The low levels of He₄H₃¹⁰⁺ as a piece of the face-centred cubic lattice

Nuclei 1–7, of charges 1, 2, 1, 2, 1, 2, 2, are fixed at (0,0,1), (0,1,0), (0,1,2), (0,2,1), (1,1,1), (2,1,0) and (2,2,1), in units of 1.2/√2. An electron in ℝ³, at distances r₁, …, r₇ from them, has H = −½Δ − 1/r₁ − 2/r₂ − 1/r₃ − 2/r₄ − 1/r₅ − 2/r₆ − 2/r₇ in atomic units. Which levels lie below −5.445, and in what order?

Bounds are rounded outwards (lower ones down, upper ones up). Gaps come from the printed bounds.

The point group Cs makes the sites within {1,3}, {2,4} and {6,7} equivalent. Its 2 symmetry sectors are named here by a function that belongs to each, about the centroid, (s) being the invariant one. The second level of (s) is called 2(s). One s orbital on each of the 7 sites spans 4×(s) and 3×(y+z), and the 21 p orbitals span 11×(s) and 10×(y+z).

The table gives the distances Rᵢⱼ and, from their unrounded values, the potential of the other charges Zⱼ and ⟨H⟩ (rounded up) in each nucleus's own 1s orbital.
site | to 1 | to 2 | to 3 | to 4 | to 5 | to 6 | to 7 | Σ Zⱼ/Rᵢⱼ | 1s energy
1 | 0 | 1.2 | 1.2 | 1.70 | 1.2 | 2.08 | 2.4 | 6.31 | −5.96
2 | 1.2 | 0 | 1.70 | 1.2 | 1.2 | 1.70 | 2.08 | 6.06 | −7.96
5 | 1.2 | 1.2 | 1.2 | 1.2 | 0 | 1.2 | 1.2 | 8.33 | −7.17
6 | 2.08 | 1.70 | 2.4 | 2.08 | 1.2 | 0 | 1.2 | 5.54 | −7.46

By Birman–Schwinger, the levels below −(3.3)²/2 are as many as the eigenvalues above 3.3 of Σ ZᵢPᵢₙ/n, where Zᵢ is site i's charge and Pᵢₙ projects on its shell n of Sturmians (hydrogen orbitals with exponent 3.3) in the inner product of −½Δ + 5.445. Past shell N, replacing 1/n by 0 can only lower that count, and by 1/(N+1) only raise it. The larger count is finite once 11/(N+1) < 3.3, from N = 3 on. Interval arithmetic gives these numbers of levels in each sector, and of states in all:
N | (s) | (y+z) | states | time
2 | ≥1 | ≥0 | ≥1 | 10 ms
3 | 1–10 | 0–4 | 1–14 | 30 ms
4 | 3–5 | 1–3 | 4–8 | 50 ms
6 | 4 | 2 | 6 | 0.2 s
So exactly 6 states, not counting spin, lie below −5.445.

Moving the exponent from 3.3 until a count changes encloses each level E.
level | N=4 (0.3 s) | N=6 (0.6 s) | N=9 (4.8 s) | functions | last gap/(−E)
1(s) | [−9.34, −8.39] | [−9.14, −8.98] | [−9.095, −9.049] | 1020 | 0.5%
2(s) | [−8.51, −6.47] | [−8.07, −7.73] | [−7.971, −7.875] | 1020 | 1%
3(s) | [−7.03, −5.70] | [−6.74, −6.55] | [−6.691, −6.650] | 1020 | 0.6%
4(s) | [−6.26, −4.20] | [−5.90, −5.63] | [−5.837, −5.786] | 1020 | 0.9%
1(y+z) | [−7.95, −6.05] | [−7.42, −7.04] | [−7.321, −7.226] | 975 | 1%
2(y+z) | [−7.51, −4.22] | [−6.64, −5.90] | [−6.45, −6.26] | 975 | 3%
Of 8 pairs of levels in different sectors, these columns order 2, 6 and 8. N = 9 proves 1(s) < 2(s) < 1(y+z) < 3(s) < 2(y+z) < 4(s).

The first excitation, to 2(s), costs between 1.07 and 1.22.

With all lengths times 2, N = 9 gives 1(s) in [−5.38, −5.12], 2(s) in [−5.14, −4.77], 1(y+z) in [−5.14, −4.72], 3(s) in [−4.47, −4.29], 2(y+z) in [−4.92, −4.37] and 4(s) in [−3.915, −3.841]. These enclosures don't show that any pair changes order.